From D towards DQG, one inequality at a time: AsH₄⁺ with As–H1 at 2.2 Å, (8e, 8o)

The model geometry is Td, with these bond lengths in Å: each As–H 1.49. From there As–H1 is set to 2.2 Å, the pieces moving rigidly. H is the Coulomb Hamiltonian of 8 electrons in the 8 natural orbitals of a ¹A′ CASSCF/cc-pVDZ solution, with 14 inner orbitals (10 a′, 4 a″) kept full. This finite model is defined by its integrals in double precision, and its lower bounds say nothing about the continuum.

Orbitals (Cs labels; main atomic weights):
1 (a′): σ(As–H); As 4s 61%, H2/H3/H4 1s 34%
2 (a′): σ(As–H2); As 4p 48%, H2 1s 33%
3 (a″): σ(As–H3, As–H4); H3/H4 1s 49%, As 4p 48%
4 (a′): σ(As–H1); As 4p 50%, H1 1s 41%
5 (a′): σ*(As–H1); H1 1s 57%, As 4p 28%
6 (a′): σ*(As–H); H2/H3/H4 1s 54%, As 4s 24%
7 (a′): σ*(As–H2); As 4p 49%, H2 1s 32%
8 (a″): σ*(As–H3, As–H4); As 4p 49%, H3/H4 1s 48%

The determinant Φ with occupations |22220000⟩ lies at −2236.1110 hartree. E is H's lowest singlet eigenvalue, in millihartree (mEh) from there, and −E will be called the correlation energy. Starting from the D lower bound, how much does each short violated inequality of type Q or G buy?

Energy bounds are rounded outwards (lower ones down, upper ones up). The gaps and percentages that follow come from the printed numbers.

⟨H⟩ is linear in the one- and two-electron density matrices (the moments), so its minimum under conditions that every state obeys is a lower bound, here certified in interval arithmetic. The minimizing moments are called the optimum. With annihilators a, occupations n = a†a and their total N, ⟨B†B⟩ ≥ 0 for any linear combination B of monomials aa (D), a†a† (Q) or a†a (G). The moments are spin-invariant, and obey the sum rules ⟨X(N − 8)⟩ = ⟨XS_z⟩ = 0 for X = 1 or a†a.

Full CI (924 ¹A′ functions) gives a state Ψ with the leading weights |22220000⟩ 0.899, |22202000⟩ 0.062, |20220020⟩ 0.0038, |22020002⟩ 0.0038, |11220110⟩ 0.0029, |12120101⟩ 0.0029 and occupations 1.986, 1.970, 1.970, 1.866, 0.134, 0.029, 0.022, 0.022. Ψ proves E ≤ −88.97 and is numerically exact, so a lower bound's gap to that is its own slack. D gives E ≥ −2666.3, a gap of 2897% of the correlation energy, and DQG gives E ≥ −106.29 (19%, in 0.4 s). Each step below finds a few monomials that expose a violation in the last optimum, imposes the condition on all their combinations (a small block of its matrix), and minimizes again. Progress is given as a share of the way from D to DQG. Moments are uncertified, and those of the D optimum include the occupations 3.713, 1.958, 1.958, 0.076, 0.032, 0.074, 0.094, 0.094.

Step 1. The optimum violates G on orbital 1 [σ(As–H)]. For B = a†₁↑a₁↓, B†B = (1−n₁↑)n₁↓ = n₁↓ − n₁↑n₁↓ has the mean 0.005 in Ψ, but −2.187 in that optimum. Then E ≥ −2356.0, up by 310.3, and 12% of the way.

Step 2. The optimum violates G on orbitals 1 [σ(As–H)] and 2 [σ(As–H2)]. For B = a†₁↑a₂↑, B†B = (1−n₁↑)n₂↑ = n₂↑ − n₁↑n₂↑ has the mean 0.007 in Ψ, but −1.308 in that optimum. Then E ≥ −2290.4, up by 65.6, and 15% of the way.

Step 3. The optimum violates G on orbitals 1 [σ(As–H)] and 3 [σ(As–H3, As–H4)]. For B = a†₁↑a₃↑, B†B = (1−n₁↑)n₃↑ = n₃↑ − n₁↑n₃↑ has the mean 0.007 in Ψ, but −2.406 in that optimum. Then E ≥ −1982.2, up by 308.2, and 27% of the way.

Step 4. The optimum violates G on orbitals 1 [σ(As–H)] and 4 [σ(As–H1)]. For B = a†₁↑a₄↓, B†B = (1−n₁↑)n₄↓ = n₄↓ − n₁↑n₄↓ has the mean 0.006 in Ψ, but −2.508 in that optimum. Then E ≥ −1951.7, up by 30.5, and 28% of the way.

Step 5. The optimum violates G on orbitals 2 [σ(As–H2)] and 3 [σ(As–H3, As–H4)]. For B = a†₃↑a₂↑, B†B = n₂↑(1−n₃↑) = n₂↑ − n₂↑n₃↑ has the mean 0.015 in Ψ, but −0.908 in that optimum. Then E ≥ −1876.9, up by 74.8, and 31% of the way.

Step 6. The optimum violates Q on orbitals 1 [σ(As–H)] and 2 [σ(As–H2)]. Take B₁ = a†₂↑a†₂↓ and B₂ = a†₁↑a†₂↓.
rounded mean of | Ψ | after step 5
B₁†B₁ = (1−n₂↑)(1−n₂↓) = 1 − n₂↑ − n₂↓ + n₂↑n₂↓ | 0.009 | −0.290
B₂†B₂ = (1−n₁↑)(1−n₂↓) = 1 − n₁↑ − n₂↓ + n₁↑n₂↓ | 0.002 | −0.346
B₁†B₂ = −(1 − n₂↓)a†₁↑a₂↑ | 0.002 | −0.930
The last column's −0.346 for B₂ is already impossible, and the cross term makes it worse. For B = B₁ + B₂, ⟨B†B⟩ = −0.290 − 0.346 − 2×0.930 = −2.496, against 0.015 in Ψ. Then E ≥ −1827.0, up by 49.9, and 33% of the way.

Step 7. The optimum violates G on orbitals 1 [σ(As–H)], 2 [σ(As–H2)] and 4 [σ(As–H1)]. Take B₁ = a†₄↑a₂↓ and B₂ = a†₁↑a₂↓.
rounded mean of | Ψ | after step 6
B₁†B₁ = n₂↓(1−n₄↑) = n₂↓ − n₂↓n₄↑ | 0.065 | −0.007
B₂†B₂ = (1−n₁↑)n₂↓ = n₂↓ − n₁↑n₂↓ | 0.005 | −0.112
B₁†B₂ = −n₂↓a†₁↑a₄↑ | 0.001 | −1.044
The last column's −0.112 for B₂ is already impossible, and the cross term makes it worse. For B = B₁ + B₂, ⟨B†B⟩ = −0.007 − 0.112 − 2×1.044 = −2.207, against 0.072 in Ψ. Then E ≥ −1711.2, up by 115.8, and 37% of the way.

Step 8. The optimum violates Q on orbitals 1 [σ(As–H)] and 3 [σ(As–H3, As–H4)]. Take B₁ = a†₁↑a†₁↓ and B₂ = a†₃↑a†₃↓.
rounded mean of | Ψ | after step 7
B₁†B₁ = (1−n₁↑)(1−n₁↓) = 1 − n₁↑ − n₁↓ + n₁↑n₁↓ | 0.002 | 0.024
B₂†B₂ = (1−n₃↑)(1−n₃↓) = 1 − n₃↑ − n₃↓ + n₃↑n₃↓ | 0.009 | −0.242
B₁†B₂ = a₁↓a₁↑a†₃↑a†₃↓ = a†₃↑a†₃↓a₁↓a₁↑ | 0.003 | −0.762
The last column's −0.242 for B₂ is already impossible, and the cross term makes it worse. For B = B₁ + B₂, ⟨B†B⟩ = 0.024 − 0.242 − 2×0.762 = −1.742, against 0.017 in Ψ. Then E ≥ −1666.3, up by 44.9, and 39% of the way.

Step 9. The optimum violates G on orbitals 1 [σ(As–H)] and 2 [σ(As–H2)]. Take B₁ = a†₁↑a₂↑ and B₂ = a†₂↓a₁↓.
rounded mean of | Ψ | after step 8
B₁†B₁ = (1−n₁↑)n₂↑ = n₂↑ − n₁↑n₂↑ | 0.007 | 0.000
B₂†B₂ = n₁↓(1−n₂↓) = n₁↓ − n₁↓n₂↓ | 0.015 | −0.059
B₁†B₂ = a†₂↑a₁↑a†₂↓a₁↓ = a†₂↑a†₂↓a₁↓a₁↑ | 0.003 | −0.923
The last column's −0.059 for B₂ is already impossible, and the cross term makes it worse. For B = B₁ + B₂, ⟨B†B⟩ = 0.000 − 0.059 − 2×0.923 = −1.905, against 0.028 in Ψ. Then E ≥ −1597.8, up by 68.5, and 42% of the way.

Step 10. The optimum violates G on orbitals 2 [σ(As–H2)] and 3 [σ(As–H3, As–H4)]. Take B₁ = a†₂↑a₃↑ and B₂ = a†₃↓a₂↓.
rounded mean of | Ψ | after step 9
B₁†B₁ = (1−n₂↑)n₃↑ = n₃↑ − n₂↑n₃↑ | 0.015 | 0.282
B₂†B₂ = n₂↓(1−n₃↓) = n₂↓ − n₂↓n₃↓ | 0.015 | 0.000
B₁†B₂ = a†₃↑a₂↑a†₃↓a₂↓ = a†₃↑a†₃↓a₂↓a₂↑ | 0.004 | −1.124
In the last column B₂ has a mean square of about zero, which by Cauchy–Schwarz leaves no room for such a cross term. For B = B₁ + B₂, ⟨B†B⟩ = 0.282 + 0.000 − 2×1.124 = −1.966, against 0.038 in Ψ. Then E ≥ −1541.5, up by 56.3, and 44% of the way.

Some later steps, taken in the same way:
step | type | the block's lowest eigenvalue | E ≥ | of the way | gap over −E
15 | G | −0.56 | −1263.3 | 55% | 1320%
20 | G | −0.43 | −1144.7 | 59% | 1187%
30 | Q | −0.24 | −948.9 | 67% | 967%
40 | G | −0.24 | −865.4 | 70% | 873%

At step 10, withdrawing the block of step 1, 2, 3, 4, 5, 6, 7, 8, 9 or 10 would cost 3.6, under 0.1, 135.8, 23.9, under 0.1, 58.2, 85.8, 157.8, 91.3 or 56.3 mEh. After step 40, the whole matrices still have an eigenvalue of −0.81 in Q and −2.0 in G.